26 + 12 unequal charges on the sphere S³ with the Coulomb repulsion 1/r

38 classical particles lie on the unit sphere in ℝ⁴: 26 of kind A with charge q = 1 and 12 of kind B with charge q = 2. A pair at chord distance r has the energy qq′ times 1/r. Enclose the lowest total energy E₀.

Bounds are rounded outwards (lower ones down, upper ones up). Unless stated otherwise, gaps come from the printed bounds, and shares of the gap are rounded so that they add up.

With t = x·y = 1 − r²/2, two unit charges have f(t) = 1/(2 − 2t)^(1/2). The zonal polynomials of S³ are P₁ = t, P₂ = (4t² − 1)/3, P₃ = 2t³ − t, P₄ = (16t⁴ − 12t² + 1)/5, … By the addition theorem, Σ_ij z_i z_j P_k(t_ij) ≥ 0 for any weights z.

First take z = q. Then any h = Σ c_k P_k ≤ f with c₁, c₂, … ≥ 0 gives E₀ ≥ [2500c₀ − 74h(1)]/2, as Σq = 50 and Σq² = 74. That is the Delsarte–Yudin problem for M = 1250/37 ≈ 33.784 equal particles. If their low multipoles vanished, a particle's partners would have Σ t^j = M⟨t^j⟩ − 1, with the uniform average ⟨t^j⟩, that is −1, 7.4459, −1, 3.223, −1, 1.6394, … The best h of degree m touches f at the nodes t of their Gauss or Radau rule, with weights w, and proves 37 Σ w f. The table uses the unrounded t and w.
m | t (w) | f(t) | lower bound
1 | −0.031 (32.78) | 0.6966 | 844.9
2 | −1 (6.36), 0.203 (26.42) | 0.5000, 0.7920 | 891.9
3 | −0.528 (15.65), 0.424 (17.14) | 0.5720, 0.9317 | 921.8
4 | −1 (2.14), −0.329 (17.23), 0.507 (13.42) | 0.5000, 0.6134, 1.007 | 930.49
5 | −0.747 (6.9), −0.120 (15.25), 0.564 (10.62) | 0.5350, 0.6681, 1.070 | 934.57
6 | −1 (0.6), −0.668 (7.73), −0.074 (14.3), 0.572 (10.16) | 0.5000, 0.5476, 0.6824, 1.081 | 935.00

A single h touches f at the same t for all pairs, whatever their charges. Instead give pairs of the kinds a and b their own h_ab = c_ab + Σ G_k[a, b] P_k ≤ f. If the matrices G_k are positive semidefinite, each multipole term T_k = ½ Σ_ij q_i q_j G_k[a_i, a_j] P_k(t_ij) is nonnegative, and E is a constant plus Σ_pairs qq′(f − h_ab) + Σ T_k. A certificate of degree 4, checked in interval arithmetic, is
h_AA = 0.80259 + 0.5319 P₁ + 0.3585 P₂ + 0.2143 P₃ + 0.0851 P₄
h_AB = 0.80049 + 0.5156 P₁ + 0.3337 P₂ + 0.1823 P₃ + 0.0637 P₄
h_BB = 0.79719 + 0.4998 P₁ + 0.3107 P₂ + 0.1558 P₃ + 0.0477 P₄
The G_k pass an exact positivity test, with determinants 2.6×10⁻⁷, 3.0×10⁻⁵, 0.00015, 1.6×10⁻⁶. The constant is qq′c_ab for each pair, less ½q² Σ_k G_k[a, a] for each particle:
E₀ ≥ 325 × 0.80259 + 624 × 0.80049 + 264 × 0.79719 − 13 × 1.1898 − 24 × 1.014 = 931.00227.

Semidefinite programs give the best certificates. The middle columns are the dual optimum's nearest shell with at least 0.05 partners, as t (partners), and are uncertified.
degree | A around A | A around B | B around B | lower bound | seconds
1 | −0.011 (25) | −0.031 (26) | −0.053 (11) | 844.9 | 0.07
2 | 0.233 (20.62) | 0.201 (20.32) | 0.168 (9.26) | 892.0 | 0.09
4 | 0.566 (10.32) | 0.501 (9.93) | 0.434 (5.37) | 931.06 | 0.1
5 | 0.643 (7.61) | 0.555 (7.91) | 0.465 (4.79) | 935.53 | 0.2
7 | 0.664 (6.44) | 0.574 (7.54) | 0.467 (4.55) | 936.483 | 0.3
12 | 0.666 (5.41) | 0.575 (8.95) | 0.476 (3.28) | 936.581 | 0.6
20 | 0.666 (5.37) | 0.575 (9.02) | 0.476 (3.23) | 936.581 | 1.1

The best of 800 numerical descents has its nearest pairs in these ranges (up to four in a row).
pairs | t (partners) | energy of all such pairs
A around A | 0.76 to 0.4 (5.69), 0.31 to 0.28 (0.23), 0.22 to −0.09 (9.15), −0.17 to −1 (9.92) | 252.7892
A around B | 0.63 to 0.49 (8.83), 0.25 to −0.26 (9.08), −0.34 to −0.9 (8.08) | 492.2044
B around B | 0.51 to 0.39 (3.17), 0.32 (0.17), −0.03 to −0.27 (5.67), −0.75 to −0.85 (2) | 191.9937
So 936.581 ≤ E₀ ≤ 936.988. Relative to the correlation energy (the 92.64 saved over random positions), the gap is 2.1% with a single h of degree 6, and with matrices 99% at degree 1, 49% at 2, 6.4% at 4, 1.6% at 5, 0.55% at 7, 0.44% at 12 and 0.44% at 20.

From unrounded values, the last gap comes from f − h on AA pairs (28%), f − h on AB pairs (17%), T₇ (15%), T₆ (10%) and other terms, each no larger (30% in all). In the degree-20 certificate, the top eigenvectors of G₁, G₂, …, times the charges, weight a B 1.9, 1.77, 1.59, 1.33, 0.97, 0.47, −0.4 times as much as an A, against the charge ratio 2.